Which operators carry a lower bound: 3 electrons in 3 orbitals of the cyclopropyl radical with its C3–H8 bond stretched to 2.55 Å

The cyclopropyl radical (C₃H₅, SMILES C1C[CH]1, with its heavy atoms numbered from the left), with its C3–H8 bond stretched from 1.07 to 2.55 Å. We keep 3 electrons in 3 localized ROHF/def2-SVP orbitals of the doublet, and freeze the other 20. Filled in the mean field: 1 = sp(C3). Half filled: 2 = s(H8). Empty: 3 = p(C3).

Let a_p and b_p remove an up and a down electron from orbital p, and E_pq = a_p†a_q + b_p†b_q. Then H = Σ h_pq E_pq + ½ Σ (pq|rs) (E_pq E_rs − δ_qr E_ps) is defined by these rounded integrals, with h_pq = h_qp and (pq|rs) = (qp|rs) = (rs|pq). Any others are set to zero. That can drop small repulsion integrals, apart from their mean field, which we add to h. With that and the rounding, this H is only a model of the active space. Energies are in millihartree.
h11 = −1337, h22 = −929, h33 = −1042, h12 = 6, h13 = 27, h23 = 28
(11|11) = 623, (11|22) = 245, (11|33) = 544, (22|22) = 613, (22|33) = 214, (33|33) = 613
(12|12) = 14, (13|13) = 84, (23|23) = 6
(11|12) = −49, (11|13) = −6, (11|23) = −18, (22|12) = 43, (22|13) = −18, (22|23) = 35, (33|12) = −45, (33|13) = −6, (33|23) = −21
(12|13) = −9, (12|23) = 7, (13|23) = −11

E₀ is the lowest energy of this finite-basis H for N↑ = 2 up and N↓ = 1 down electrons. Write u_p = a_p†a_p and d_p = b_p†b_p for the occupations. ⟨H⟩ is linear in the moments, the expectation values of normal-ordered products, which make up the reduced density matrices (RDMs). As H is real, we can take the state to be real, so that a product and its adjoint have the same moment. Minimizing ⟨H⟩ over all values of the moments that meet a chosen set of necessary conditions is a semidefinite program, and gives a lower bound (the variational 2-RDM method, or bootstrap).

The N-representability conditions that we impose are:
- Sum rules: ⟨(N↑ − 2)X⟩ = ⟨(N↓ − 1)X⟩ = 0, where X is 1, a_p†a_q or b_p†b_q.
- Box bounds: a product of occupations has a moment between 0 and 1, and any other moment is within ±0.5.
- ⟨A†A⟩ ≥ 0 for each single operator A that is a product of one or two creators or annihilators.
- The square O†O has ⟨O†O⟩ ≥ 0 for every real combination O of the operators in a chosen basis, so that their moment matrix ⟨A†B⟩ is positive semidefinite. It has a block for each way of changing N↑ and N↓: a†a (with b†b and 1), a†b, b†a, aa, ba, bb, a†a†, a†b†, b†b†, a, b, a† and b†. Complete blocks give the P (pair), Q (hole pair) and G (particle–hole) conditions.

This H is small enough to diagonalize, so we do that first. To make a trial state, we take the main kets of the exact lowest state, and optimize and round their amplitudes. This trial state, which we don't normalize, gives an upper bound. In its kets, pq creates the singlet pair a_p†b_q† + a_q†b_p†, pp creates a_p†b_p†, and a lone p creates a_p†.
ψ = 100|11 2⟩ − 16|33 2⟩ − 7|12 3⟩ − 3|13 2⟩ − 3|33 1⟩ − 2|11 3⟩ − 2|22 3⟩
Its energy is U ≈ −2518.857, and its correlation energy, counted from its first ket, is 14.9. The orbitals hold 1.94, 1.00 and 0.06 electrons. By the gap we mean U minus the lower bound, and by a gain or loss a rise or fall of the lower bound. We also use E₀ to judge our progress and decide when to stop.

We start with all 79 operators in the basis. The bound is then −2518.906, and the gap is 0.049. Adding the T1 and T2 conditions as well, ⟨O†O + OO†⟩ ≥ 0 for every cubic O, would leave 0.049. The question is which of our operators the bound needs, if we let the gap grow to a limit of about 2.5. Choices are made before rounding, and ties or very near ties are broken arbitrarily. Gains, losses and computed bounds follow from the rounded gaps, so a very small gain or loss shows as zero. Moments, matrix entries, weights and other diagnostics are each rounded from unrounded values, so they can disagree in the last digits, or show as zero when small. Numbers are computed in floating point unless they are called proved. Proved bounds are rounded outwards, and the windows between them come from the printed numbers, as do percentages. By the minimizer we mean the optimal moments, taken near their analytic centre if they aren't unique.

Leaving aside the smallest blocks:
block | operators | gap without it | gap with no other block
a†a | 19 | 0.049 | 5.47
a†b | 9 | 0.049 | 0.049
b†a | 9 | 0.049 | 413
ba | 9 | 0.049 | 114.2
a†b† | 9 | 0.049 | 65.9

The dual solution is a certificate: it writes ⟨H⟩ as the bound plus nonnegative terms, such as weighted squares. A term's slack is its value in ψ, so the slacks add up to the gap and show where the bound, or ψ, falls short. In a tight certificate, an operator's square can therefore have a large weight only if the operator nearly annihilates ψ. A certificate's split into squares isn't unique, so squares that we quote in different places can come from different splits.

These are some of the certificate's main squares:
weight | operator | slack
291 | a2†b3 + 0.11 a1†b3 + 0.05 a2†b1 − 0.03 a2†b2 + … | 0.0001
203 | a1†b3 − 0.16 a3†b1 + 0.06 a2†b2 + 0.03 a1†b1 + … | 0.001
130 | a2†b2† + 0.22 a2†b1† + 0.2 a1†b2† + 0.05 a1†b1† + … | 0.0004
126 | b3a3 + 0.16 b1a1 − 0.05 b2a1 − 0.03 b1a2 + … | 0.001
118 | a1†b1† + 0.16 a3†b3† − 0.04 a2†b3† − 0.04 a2†b1† + … | 0.001
46 | d3 + 0.97 u1 + 0.79 d1 − 1.77 + … | 0.003
35 | b1†b3 + 0.46 a1†a3 + 0.16 a3†a1 + 0.08 b3†b1 + … | 0.001
27 | a1†a3 + 0.16 b3†b1 + 0.06 a2†a3 − 0.04 b3†b2 + … | 0.001
14 | u3 + 0.96 d1 − 0.19 b1†b2 − 1.03 + … | 0.002
The operator a1†b3 + 3.4 a2†b3 puts an electron into the combination of orbitals φ1 + 3.4φ2 (where φ_p is orbital p), which already holds 1.00 up electrons. So its square averages to only 0.0033 in ψ, against 0.025 for a1†b3 alone.
To see why a1†b3 and a3†b1 go together, note that a1†b3|33 2⟩ = −a3†b1|11 2⟩. These kets have amplitudes −16 and 100 in ψ, so they cancel in a1†b3 − 0.16 a3†b1. Its square averages to 0 in ψ, against 0.025 for a1†b3 alone.
The operator a1†b2† + 3.4 a2†b2† puts an electron into the combination of orbitals φ1 + 3.4φ2, which already holds 1.00 up electrons. So its square averages to only 0.0040 in ψ, against 0.026 for a1†b2† alone.

We first remove the whole of blocks a†b, b†a, aa, ba, bb, a†a†, b†b†, a, b, a† and b†, which leaves a gap of 0.061. We then try removing each operator in turn, and drop u2, d2, a1†b3† and a3†b1†, which add little. That leaves a gap of 0.063. From here we remove one operator at a time. Removing an operator is like adding an infinite ε to its diagonal entry in the moment matrix. As ε grows, the bound falls at the rate Z, the operator's diagonal entry in the certificate's Gram matrix. But Z shrinks as other operators take over, at first over the range r = −Z/(dZ/dε). So Zr is a rough guide to the loss. It is usually too low, and far too low if the others can't take over fully. One extra solve gives Z and r for every operator, from the interior-point solver's Hessian on the central path at a barrier weight of gap/200. The first time, we try every removal by solving again. After that we try the four with the least Zr, five at random, and those that lost least when last tried. We take the one that loses least, and the tables show it with a random sample of the others that we tried.

With 24 operators left, the gap is 0.063. We try 24 removals, and show 9.
operator | Z | r | Zr | loss
1 | 1161 | 0.00086 | 1.0 | 6.88
a2†a1 | 3.5 | 0.0023 | 0.008 | 0.012
a3†a2 | 0.23 | 0.19 | 0.044 | 0.177
u3 | 290 | 0.0013 | 0.38 | 12.54
b1†b2 | 7.8 | 0.00039 | 0.003 | 12.64
b2†b1 | 0.16 | 0.35 | 0.056 | 0.190
b2†b3 | 6.9 | 0.011 | 0.076 | 0.944
a2†b1† | 91 | 0.0034 | 0.31 | 0.125
a2†b3† | 1.8 | 0.0020 | 0.004 | 0.005
We remove a2†b3†, which puts a pair into s(H8) and p(C3).

With 23 operators left, the gap is 0.068. We try 10 removals, and show 7.
operator | Z | r | Zr | loss
a2†a1 | 3.7 | 0.0022 | 0.008 | 0.328
a3†a1 | 4.8 | 0.55 | 2.6 | 2.235
b1†b2 | 15 | 0.00054 | 0.008 | 12.65
b2†b3 | 6.7 | 0.011 | 0.074 | 1.047
d3 | 290 | 0.0054 | 1.6 | 42.0
a1†b2† | 4.3 | 0.0062 | 0.027 | 0.061
a2†b2† | 125 | 0.00056 | 0.070 | 0.088
We remove a1†b2†, which puts a pair into sp(C3) and s(H8). That makes the constant matter more: its loss rises from 28.14 to 48.9.
The new minimizer has ⟨b1†b2⟩ = 0.017 (0.002 in ψ; coefficient 12 in ⟨H⟩, counting every term with this moment) and ⟨d2⟩ = 0.0084 (0.0051 in ψ). For A = a2†b2†, B = a1†b2† and C = a2†b1†,
⟨A†A⟩ = 1 − ⟨u2⟩ − ⟨d2⟩ + ⟨u2d2⟩ = 0.0008
⟨A†B⟩ = −⟨a1†a2⟩ + ⟨d2a1†a2⟩ = −0.0060, ⟨B†B⟩ = 1 − ⟨u1⟩ − ⟨d2⟩ + ⟨u1d2⟩ = 0.026
⟨A†C⟩ = −⟨b1†b2⟩ + ⟨u2b1†b2⟩ = −0.0019, ⟨B†C⟩ = ⟨a1†b2†b1a2⟩ = 0.002, ⟨C†C⟩ = 1 − ⟨u2⟩ − ⟨d1⟩ + ⟨u2d1⟩ = 0.007
So O = A + 0.2B + 0.2C has ⟨O†O⟩ = −0.00088, against 0.000043 in ψ.

With 22 operators left, the gap is 0.129. We try 10 removals, and show 8.
operator | Z | r | Zr | loss
1 | 1302 | 0.010 | 13 | 48.9
a2†a1 | 6.4 | 0.0053 | 0.034 | 0.376
a2†a3 | 27 | 0.0011 | 0.030 | 25.58
a3†a2 | 0.23 | 0.35 | 0.081 | 0.200
d3 | 312 | 0.015 | 4.7 | 130.4
a2†b1† | 68 | 0.0029 | 0.20 | 0.118
a2†b2† | 14 | 0.0013 | 0.018 | 0.044
a3†b2† | 0.44 | 0.39 | 0.17 | 0.185
We remove a2†b2†, which puts a pair into s(H8). That makes u1 matter more: its loss rises from 66.4 to 158.0.
The new minimizer has ⟨b1†b2⟩ = 0.019 (0.002 in ψ; coefficient 12 in ⟨H⟩). For A = a2†b2†, B = a1†b1†, C = a2†b1† and D = a3†b3†,
⟨A†A⟩ = 1 − ⟨u2⟩ − ⟨d2⟩ + ⟨u2d2⟩ = 0.0008
⟨A†B⟩ = ⟨a1†b1†b2a2⟩ = −0.0020, ⟨B†B⟩ = 1 − ⟨u1⟩ − ⟨d1⟩ + ⟨u1d1⟩ = 0.0256
⟨A†C⟩ = −⟨b1†b2⟩ + ⟨u2b1†b2⟩ = −0.0030, ⟨B†C⟩ = −⟨a1†a2⟩ + ⟨d1a1†a2⟩ = −0.0071, ⟨C†C⟩ = 1 − ⟨u2⟩ − ⟨d1⟩ + ⟨u2d1⟩ = 0.007
⟨A†D⟩ = ⟨a2†b2†b3a3⟩ = 0.000, ⟨B†D⟩ = ⟨a1†b1†b3a3⟩ = −0.156, ⟨C†D⟩ = ⟨a2†b1†b3a3⟩ = 0.035, ⟨D†D⟩ = 1 − ⟨u3⟩ − ⟨d3⟩ + ⟨u3d3⟩ = 0.96
So O = A + 0.9B + 0.5C + 0.1D has ⟨O†O⟩ = −0.0047, against 0.0017 in ψ.

With 21 operators left, the gap is 0.173. We try 9 removals, and show 5.
operator | Z | r | Zr | loss
a2†a3 | 38 | 0.0015 | 0.057 | 28.27
b1†b3 | 179 | 0.15 | 27 | 91.8
b2†b1 | 0.25 | 0.21 | 0.053 | 0.284
a1†b1† | 152 | 0.069 | 10 | 5.27
a2†b1† | 36 | 0.0018 | 0.065 | 0.081
We remove a2†b1†, which puts a pair into sp(C3) and s(H8). That makes d1 matter more: its loss rises from 103.5 to 168.4.
The new minimizer has ⟨u2d1⟩ = 0.962 (0.968 in ψ) and ⟨d1a1†a2⟩ = 0.004 (0.001 in ψ; coefficient −98 in ⟨H⟩). For A = a2†b1†, B = a1†b1†, C = a3†b3† and D = a3†b2†,
⟨A†A⟩ = 1 − ⟨u2⟩ − ⟨d1⟩ + ⟨u2d1⟩ = 0.0060
⟨A†B⟩ = −⟨a1†a2⟩ + ⟨d1a1†a2⟩ = −0.0041, ⟨B†B⟩ = 1 − ⟨u1⟩ − ⟨d1⟩ + ⟨u1d1⟩ = 0.0259
⟨A†C⟩ = ⟨a2†b1†b3a3⟩ = 0.039, ⟨B†C⟩ = ⟨a1†b1†b3a3⟩ = −0.157, ⟨C†C⟩ = 1 − ⟨u3⟩ − ⟨d3⟩ + ⟨u3d3⟩ = 0.96
⟨A†D⟩ = ⟨a2†b1†b2a3⟩ = −0.074, ⟨B†D⟩ = ⟨a1†b1†b2a3⟩ = 0.018, ⟨C†D⟩ = −⟨b2†b3⟩ + ⟨u3b2†b3⟩ = 0.00, ⟨D†D⟩ = 1 − ⟨u3⟩ − ⟨d2⟩ + ⟨u3d2⟩ = 0.96
So O = A − 0.8B − 0.2C + 0.1D has ⟨O†O⟩ = −0.0064, against 0.0019 in ψ.

With 20 operators left, the gap is 0.254. We try 9 removals, and show 6.
operator | Z | r | Zr | loss
a2†a1 | 11 | 0.0075 | 0.083 | 3.61
a2†a3 | 64 | 0.0074 | 0.47 | 28.27
u3 | 348 | 0.029 | 10 | 172.2
b2†b3 | 10 | 0.022 | 0.22 | 1.413
b3†b2 | 3.5 | 0.012 | 0.042 | 1.054
a3†b2† | 0.061 | 0.70 | 0.043 | 0.080
We remove a3†b2†, which puts a pair into s(H8) and p(C3).
The new minimizer has ⟨u1d1⟩ = 0.962 (0.967 in ψ). For A = a1†b1†, B = a3†b3† and C = a3†b2†,
⟨A†A⟩ = 1 − ⟨u1⟩ − ⟨d1⟩ + ⟨u1d1⟩ = 0.02570
⟨A†B⟩ = ⟨a1†b1†b3a3⟩ = −0.1571, ⟨B†B⟩ = 1 − ⟨u3⟩ − ⟨d3⟩ + ⟨u3d3⟩ = 0.960
⟨A†C⟩ = ⟨a1†b1†b2a3⟩ = 0.026, ⟨B†C⟩ = −⟨b2†b3⟩ + ⟨u3b2†b3⟩ = 0.002, ⟨C†C⟩ = 1 − ⟨u3⟩ − ⟨d2⟩ + ⟨u3d2⟩ = 0.96
So O = A + 0.16B − 0.03C has ⟨O†O⟩ = −0.00071, against 0.00010 in ψ.

With 19 operators left, the gap is 0.334. We try 8 removals, and show 7.
operator | Z | r | Zr | loss
a2†a1 | 12 | 0.0074 | 0.089 | 3.58
a3†a2 | 0.51 | 0.60 | 0.31 | 0.738
d1 | 276 | 0.022 | 6.1 | 168.5
b2†b1 | 0.48 | 0.66 | 0.32 | 0.621
b2†b3 | 13 | 0.023 | 0.30 | 1.562
b3†b1 | 4.9 | 0.66 | 3.2 | 2.246
d3 | 275 | 0.016 | 4.4 | 158.1
We remove b2†b1, which moves an electron from sp(C3) to s(H8).
The new minimizer has ⟨a1†b1†b2a3⟩ = 0.051 (0.019 in ψ; coefficient −18 in ⟨H⟩) and ⟨a2†b1†b3a3⟩ = 0.041 (0.029 in ψ; coefficient −22 in ⟨H⟩). For A = a2†a3, B = a1†a3, C = b3†b1 and D = b2†b1,
⟨A†A⟩ = ⟨u3⟩ − ⟨u2u3⟩ = 0.0082
⟨A†B⟩ = −⟨u3a1†a2⟩ = −0.0076, ⟨B†B⟩ = ⟨u3⟩ − ⟨u1u3⟩ = 0.0276
⟨A†C⟩ = ⟨a2†b1†b3a3⟩ = 0.041, ⟨B†C⟩ = ⟨a1†b1†b3a3⟩ = −0.158, ⟨C†C⟩ = ⟨d1⟩ − ⟨d1d3⟩ = 0.96
⟨A†D⟩ = ⟨a2†b1†b2a3⟩ = −0.090, ⟨B†D⟩ = ⟨a1†b1†b2a3⟩ = 0.051, ⟨C†D⟩ = −⟨d1b2†b3⟩ = 0, ⟨D†D⟩ = ⟨d1⟩ − ⟨d1d2⟩ = 0.96
So O = A − 0.9B − 0.2C + 0.1D has ⟨O†O⟩ = −0.0082, against 0.0039 in ψ.

With 18 operators left, the gap is 0.955. We try 10 removals, and show 7.
operator | Z | r | Zr | loss
a1†a2 | 14 | 0.044 | 0.62 | 15.77
a1†a3 | 165 | 0.039 | 6.4 | 92.3
a2†a3 | 26 | 0.024 | 0.62 | 30.9
a3†a1 | 5.4 | 0.77 | 4.2 | 11.73
b3†b1 | 4.6 | 0.51 | 2.3 | 2.005
b3†b2 | 6.7 | 0.022 | 0.15 | 0.614
d3 | 283 | 0.023 | 6.5 | 158.5
We remove b3†b2, which moves an electron from s(H8) to p(C3).
The new minimizer has ⟨a2†b2†b3a3⟩ = −0.08 (0.00 in ψ; coefficient 12 in ⟨H⟩), ⟨u3⟩ = 0.04, ⟨d2⟩ = 0.01, ⟨u2u3⟩ = 0.03 and ⟨d2d3⟩ = 0. For O = a2†a3 + b3†b2,
⟨O†O⟩ = [⟨u3⟩ − ⟨u2u3⟩] + [⟨d2⟩ − ⟨d2d3⟩] + 2⟨a2†b2†b3a3⟩ = 0.010 + 0.010 − 0.160 = −0.140, against 0.011 in ψ.

Every removal that we try now would take the gap past our limit, so we stop. A check of all the removals shows that the cheapest, of b3†b1, would raise it to 4.36. We end with these 17 operators, for which the bound is −2520.426 and the gap is 1.569:
Block a†a: all but u2, b2†b1, d2 and b3†b2
Block a†b†: a1†b1†, a3†b3†

Losses don't add. Two operators that can stand in for each other lose more together than the sum, and two that need each other lose less. We try a random 40 of the 124 pairs that share an orbital or a block. These are the three that lose most relative to the sum, the two that lose least, and three more at random:
A | B | without A | without B | without both
u1 | a2†a1 | 157.8 | 22.23 | 181.7
a1†a3 | b1†b3 | 102.7 | 91.5 | 117.3
a3†a1 | b1†b2 | 22.61 | 193.4 | 206.9
a3†a1 | a3†b3† | 22.61 | 5.56 | 44.1
a3†a2 | b3†b1 | 13.15 | 2.79 | 25.04
b2†b3 | b3†b1 | 102.9 | 2.79 | 104.7
b3†b1 | a1†b1† | 2.79 | 5.56 | 28.9
a1†b1† | a3†b3† | 5.56 | 5.56 | 5.56

For comparison, a greedy search upwards from an empty basis picks these, with the gap after each: a1†b2† and a2†b2† → 607; a2†b1† → 463; a1†b1†, a1†b3†, a3†b1† and a3†b3† → 209.9; a2†b3† → 144.9; a3†b2† → 65.9; b2a2 and b3a2 → 25.06; b2a3 → 9.28; b1a1, b2a1 and b3a3 → 1.548; b3a1 → 0.503; b1a2 → 0.096.

The sum-of-squares certificate for the conditions that we chose, rounded to rational numbers and verified in exact arithmetic, proves E₀ ≥ −2520.427. These are some of its main squares:
weight | operator | slack
400 | u3 + 0.85 d1 + 0.83 u1 − 1.69 + … | 0.22
175 | a1†b1† + 0.17 a3†b3† | 0.08
168 | a1†a3 + 0.49 b1†b3 − 0.17 a2†a1 + 0.17 b3†b1 + … | 0.13
106 | b1†b3 + 0.44 d3 + 0.44 d1 − 0.49 + … | 0.67
47 | b1†b2 − 0.46 d3 − 0.39 u1 + 0.58 + … | 0.22
7.5 | a2†a3 − 0.83 u1 + 0.57 d1 − 0.44 b2†b3 + … | 0.09
Note that d1|11 2⟩ = |11 2⟩. So this ket of ψ is annihilated by d1 − 1. Its square averages to 0.032 in ψ, against 1.0 for d1 alone.

With the trial state, we have proved −2520.427 ≤ E₀ ≤ −2518.857, a window of 1.570, or 11% of ψ's correlation energy. Our earlier diagonalization gave E₀ ≈ −2518.906, so the lower bound is off by 1.521 and the upper by 0.049.